Order of two Bloch levels at k = (0, 0, 1/2) in a base-centred orthorhombic lattice with space group C222

A particle in the infinite continuum has H = −∇² + V, with

V = 0.2 C₁ − 0.5 C₂ − 0.4 C₃
C₁ = cos z
C₂ = cos x cos y cos z
C₃ = sin x sin y sin z

The coordinates are the phases bᵢ·r of the conventional cell's reciprocal basis, so ∇² = ∂x² + 1.5∂y² + 2∂z², with energies in units of ħ²b₁²/2m. Reciprocal vectors G = (h, j, l) have integer entries with h + j even, and |G|² = h² + 1.5j² + 2l².

At Bloch vector k = (0, 0, 1/2), sector A is even under (x, y, z) → (−x, −y, z) and (−x, y, −z). Sector B is even under (−x, −y, z), and odd under (−x, y, −z). Bound their lowest levels, E_A and E_B, and Δ = E_B − E_A.

Bounds and percentage ranges are rounded outwards (lower limits down, upper ones up). Percentages and bounds on Δ come from the printed numbers.

Term by term V ≥ −(0.2×1 + 0.5×1 + 0.4×1) = −1.1, and subdividing the cell proves V ≥ v = −0.701.

Sector A has symmetrized waves of kinetic energy 0.5, 3, 3, …, of which 14 are needed.

function | kinetic energy t | mean square
f₁ = cos(z/2) | 0.5 | 1/2
f₂ = cos x cos y cos(z/2) | 3 | 1/8
f₃ = sin x sin y sin(z/2) | 3 | 1/8
f₄ = cos 2x cos(z/2) | 4.5 | 1/4
f₅ = cos(3z/2) | 4.5 | 1/2
f₆ = cos 2y cos(z/2) | 6.5 | 1/4
f₇ = cos x cos y cos(3z/2) | 7 | 1/8
f₈ = sin x sin y sin(3z/2) | 7 | 1/8
f₉ = cos 2x cos(3z/2) | 8.5 | 1/4
f₁₀ = cos 2x cos 2y cos(z/2) | 10.5 | 1/8
f₁₁ = sin 2x sin 2y sin(z/2) | 10.5 | 1/8
f₁₂ = cos 2y cos(3z/2) | 10.5 | 1/4
f₁₃ = cos 2x cos 2y cos(3z/2) | 14.5 | 1/8
f₁₄ = sin 2x sin 2y sin(3z/2) | 14.5 | 1/8

C₁f₁ = (1/2) f₁ + (1/2) f₅
C₂f₁ = (1/2) f₂ + (1/2) f₇
C₃f₁ = (1/2) f₃ + (1/2) f₈
Vf₁ = 0.1 f₁ − 0.25 f₂ − 0.2 f₃ + 0.1 f₅ − 0.25 f₇ − 0.2 f₈
C₁f₂ = (1/2) f₂ + (1/2) f₇
C₂f₂ = (1/8) f₁ + (1/8) f₄ + (1/8) f₅ + (1/8) f₆ + (1/8) f₉ + (1/8) f₁₀ + (1/8) f₁₂ + (1/8) f₁₃
C₃f₂ = (1/8) f₁₁ + (1/8) f₁₄
Vf₂ = −0.0625 f₁ + 0.1 f₂ − 0.0625 f₄ − 0.0625 f₅ − 0.0625 f₆ + 0.1 f₇ − 0.0625 f₉ − 0.0625 f₁₀ − 0.05 f₁₁ − 0.0625 f₁₂ − 0.0625 f₁₃ − 0.05 f₁₄

So f₁ has energy θ = 0.5 + 0.1 = 0.6, and squared couplings (after normalization) w₂ = 0.25²/4 = 0.015625, w₃ = 0.2²/4 = 0.01, w₅ = 0.1² = 0.01, w₇ = 0.25²/4 = 0.015625 and w₈ = 0.2²/4 = 0.01. Orthogonal to f₁ and f₂, H ≥ t + v ≥ 3 − 0.701 = 2.299. So E = 0.5809 is a lower bound if the Schur complement of H − E on f₁ and f₂ is nonnegative. Each other function lowers that by at most the product of its couplings over t + v − E, which leaves 1/2 × [[a, b], [b, c]], with
a = 0.0191 − 0.01/1.7181 − 0.01/3.2181 − 0.025625/5.7181 ≥ 0.00569
c = 0.629775 − (3/512)/3.2181 − (1/512)/5.2181 − 0.0025/5.7181 − (1/512)/7.2181 − (91/25600)/9.2181 − (41/25600)/13.2181 ≥ 0.62636
|b| = |−0.0625 + 0.00625/3.2181 + 0.00625/5.7181| ≤ 0.05947
As a > 0 and ac ≥ b², E_A ≥ 0.5809. From above, f₁ + u f₂ has energy (0.6 − 0.125 u + 0.775 u²)/(1 + 0.25 u²), and u = 0.1 gives E_A ≤ 0.5938.

Sector B starts at t = 0.5, 3, 3, …, of which 14 are needed.

function | t | mean square
g₁ = sin(z/2) | 0.5 | 1/2
g₂ = sin x sin y cos(z/2) | 3 | 1/8
g₃ = cos x cos y sin(z/2) | 3 | 1/8
g₄ = cos 2x sin(z/2) | 4.5 | 1/4
g₅ = sin(3z/2) | 4.5 | 1/2
g₆ = cos 2y sin(z/2) | 6.5 | 1/4
g₇ = sin x sin y cos(3z/2) | 7 | 1/8
g₈ = cos x cos y sin(3z/2) | 7 | 1/8
g₉ = cos 2x sin(3z/2) | 8.5 | 1/4
g₁₀ = sin 2x sin 2y cos(z/2) | 10.5 | 1/8
g₁₁ = cos 2x cos 2y sin(z/2) | 10.5 | 1/8
g₁₂ = cos 2y sin(3z/2) | 10.5 | 1/4
g₁₃ = sin 2x sin 2y cos(3z/2) | 14.5 | 1/8
g₁₄ = cos 2x cos 2y sin(3z/2) | 14.5 | 1/8

C₁g₁ = −(1/2) g₁ + (1/2) g₅
C₂g₁ = −(1/2) g₃ + (1/2) g₈
C₃g₁ = (1/2) g₂ − (1/2) g₇
Vg₁ = −0.1 g₁ − 0.2 g₂ + 0.25 g₃ + 0.1 g₅ + 0.2 g₇ − 0.25 g₈
C₁g₃ = −(1/2) g₃ + (1/2) g₈
C₂g₃ = −(1/8) g₁ − (1/8) g₄ + (1/8) g₅ − (1/8) g₆ + (1/8) g₉ − (1/8) g₁₁ + (1/8) g₁₂ + (1/8) g₁₄
C₃g₃ = (1/8) g₁₀ − (1/8) g₁₃
Vg₃ = 0.0625 g₁ − 0.1 g₃ + 0.0625 g₄ − 0.0625 g₅ + 0.0625 g₆ + 0.1 g₈ − 0.0625 g₉ − 0.05 g₁₀ + 0.0625 g₁₁ − 0.0625 g₁₂ + 0.05 g₁₃ − 0.0625 g₁₄

Here θ = 0.5 − 0.1 = 0.4, and w₂ = 0.2²/4 = 0.01, w₃ = 0.25²/4 = 0.015625, w₅ = 0.1² = 0.01, w₇ = 0.2²/4 = 0.01 and w₈ = 0.25²/4 = 0.015625. Keeping g₁ and g₃, with E = 0.3807 below 3 − 0.701:
a = 0.0193 − 0.01/1.9183 − 0.01/3.4183 − 0.025625/5.9183 ≥ 0.00683
c = 0.629825 − (3/512)/3.4183 − (1/512)/5.4183 − 0.0025/5.9183 − (1/512)/7.4183 − (91/25600)/9.4183 − (41/25600)/13.4183 ≥ 0.62656
|b| = |0.0625 + 0.00625/3.4183 + 0.00625/5.9183| ≤ 0.06539
As a > 0 and ac ≥ b², E_B ≥ 0.3807. From above, g₁ + u g₃ has energy (0.4 + 0.125 u + 0.725 u²)/(1 + 0.25 u²), and u = −0.1 gives E_B ≤ 0.3938.

So far −0.2131 ≤ Δ ≤ −0.1871, which already puts B lower. Now let P project on a sector's n functions of least kinetic energy, listed above or not. Ritz's upper bound ignores the rest. Schur's lower bound keeps the couplings to them, but lowers V to −0.701 among them. Aronszajn's lowers W = V + 0.701 ≥ 0 to WP(PWP)⁻¹PW, and also bounds the second level, which Temple's inequality needs.

sector | n | Ritz (upper) | Schur | Aronszajn | Temple | (upper − best lower)/splitting | time
A | 1 | 0.600 | 0.577 | 0.578 | 0.563 | 11% | 4 ms
A | 3 | 0.5895 | 0.5823 | 0.5824 | 0.5749 | 3.6% | 4 ms
A | 8 | 0.583334 | 0.583307 | 0.583308 | 0.583224 | 0.013% | 4 ms
A | 23 | 0.5833109 | 0.5833098 | 0.5833098 | 0.5833033 | 0.00055% | 5 ms
B | 1 | 0.400 | 0.379 | 0.380 | 0.367 | 10% | 4 ms
B | 3 | 0.3901 | 0.3823 | 0.3825 | 0.3747 | 3.8% | 4 ms
B | 8 | 0.383366 | 0.383340 | 0.383341 | 0.383264 | 0.013% | 4 ms
B | 23 | 0.3833437 | 0.3833423 | 0.3833423 | 0.3833350 | 0.00070% | 6 ms

Hence −0.1999686 ≤ Δ ≤ −0.1999661, and B is lower. Among all the levels at this k (uncertified), E_A is band 2 and E_B is band 1.

First-order perturbation theory gives Δ = −0.2. Second order gives 0.6 − 0.025625/2.5 − 0.01/4 − 0.025625/6.5 ≈ 0.5833077 for A, which is provably too low, by 0.0010% to 0.0017% of |Δ|. For B it gives 0.4 − 0.025625/2.5 − 0.01/4 − 0.025625/6.5 ≈ 0.3833077, which is provably too low, by 0.017% to 0.019% of |Δ|.

Against E_B ≈ 0.38334242 (from a more precise calculation), at n = 8 the Ritz value, 0.38336579, is 0.00002337 too high and the Schur bound, 0.38334089, is 0.00000153 too low. The omitted part of the state has mean kinetic energy 11 and mean potential −0.08 (uncertified), where the bound assumes −0.701. Giving every omitted function the least of their kinetic energies, 8.5, makes the Schur bound 0.38333168, which multiplies its error by 7.0. Using the floor −1.1 instead makes the Schur bound 0.38333980, which multiplies its error by 1.7.